A ring of 12 squares around 1/4 of a flux quantum

A B C D
E ○ ○ F
G ○ ○ H
I J K L

A flux f = 1/4 threads the hole ○, and the lettered unit squares are field-free, with Neumann walls. Bound the lowest eigenvalue λ₁ of the continuum magnetic Laplacian.

Bounds, including those on the difference between two levels, are rounded outwards (lower ones down, upper ones up). Gaps and that difference come from the printed bounds.

For an upper bound, let ψ have constant modulus, and let its phase change only across the strips from the hole to the outside: B, C, E, F, G, H, J and K of length 1. They add like resistors, to Σ1/length = 8, so λ₁ ≤ (π/2)²/(12×8) ≤ 0.0258.

From below, split ψ into its means on the squares and a remainder, which costs at least π². That gives 1/λ₁ ≤ 1/a + 1/π², where a is the lowest level of the squares' graph Laplacian, with the phase π/2 on IJ. Less 0.0171, that matrix has these Gaussian pivots:

square | neighbours | diagonal | pivot
A | B E | 1.9829 | 1.983
B | A C | 1.9829 | 1.479
C | B D | 1.9829 | 1.307
D | C F | 1.9829 | 1.218
E | A G | 1.9829 | 1.162
F | D H | 1.9829 | 1.122
G | E I | 1.9829 | 1.092
H | F L | 1.9829 | 1.067
I | G J | 1.9829 | 1.046
J | I K | 1.9829 | 1.026
K | J L | 1.9829 | 1.009
L | H K | 1.9829 | 0.00012

All 12 are positive, so a > 0.0171 and λ₁ ≥ 0.0170. On Crouzeix–Raviart triangles of diameter h:

h | edges | Liu's bound | linear Ritz | gap/Ritz | time
1 | 84 | 0.0186 | 0.0221 | 16% | 8 ms
1/2 | 312 | 0.0194 | 0.0208 | 6.7% | 20 ms
1/4 | 1200 | 0.01982 | 0.02035 | 2.6% | 30 ms
1/8 | 4704 | 0.01997 | 0.02018 | 1.0% | 0.1 s

Given Liu's bound on a higher level, Lehmann–Goerisch with quartic elements encloses two.

f | graph bound | given | λ₁ | λ₂ | strips' bound
1/12 | 0.00189 | λ₃ ≥ 0.365 | 0.002232 to 0.002233 | 0.2664 to 0.2666 | π²/3456 ≤ 0.00286
1/6 | 0.00760 | λ₃ ≥ 0.422 | 0.008925 to 0.008926 | 0.2208 to 0.2209 | π²/864 ≤ 0.0115
1/4 | 0.0170 | λ₃ ≥ 0.483 | 0.02007 to 0.02008 | 0.1792 to 0.1793 | π²/384 ≤ 0.0258
1/3 | 0.0302 | λ₃ ≥ 0.546 | 0.03565 to 0.03566 | 0.1418 to 0.1420 | π²/216 ≤ 0.0457
5/12 | 0.0471 | λ₃ ≥ 0.614 | 0.05566 to 0.05567 | 0.1088 to 0.1089 | 25π²/3456 ≤ 0.0714
1/2 | 0.0676 | λ₃ ≥ 0.683 | 0.0800622 to 0.0800644 | 0.0800622 to 0.0800644 | π²/96 ≤ 0.103

At f = 1/2 they differ by at most 0.003%.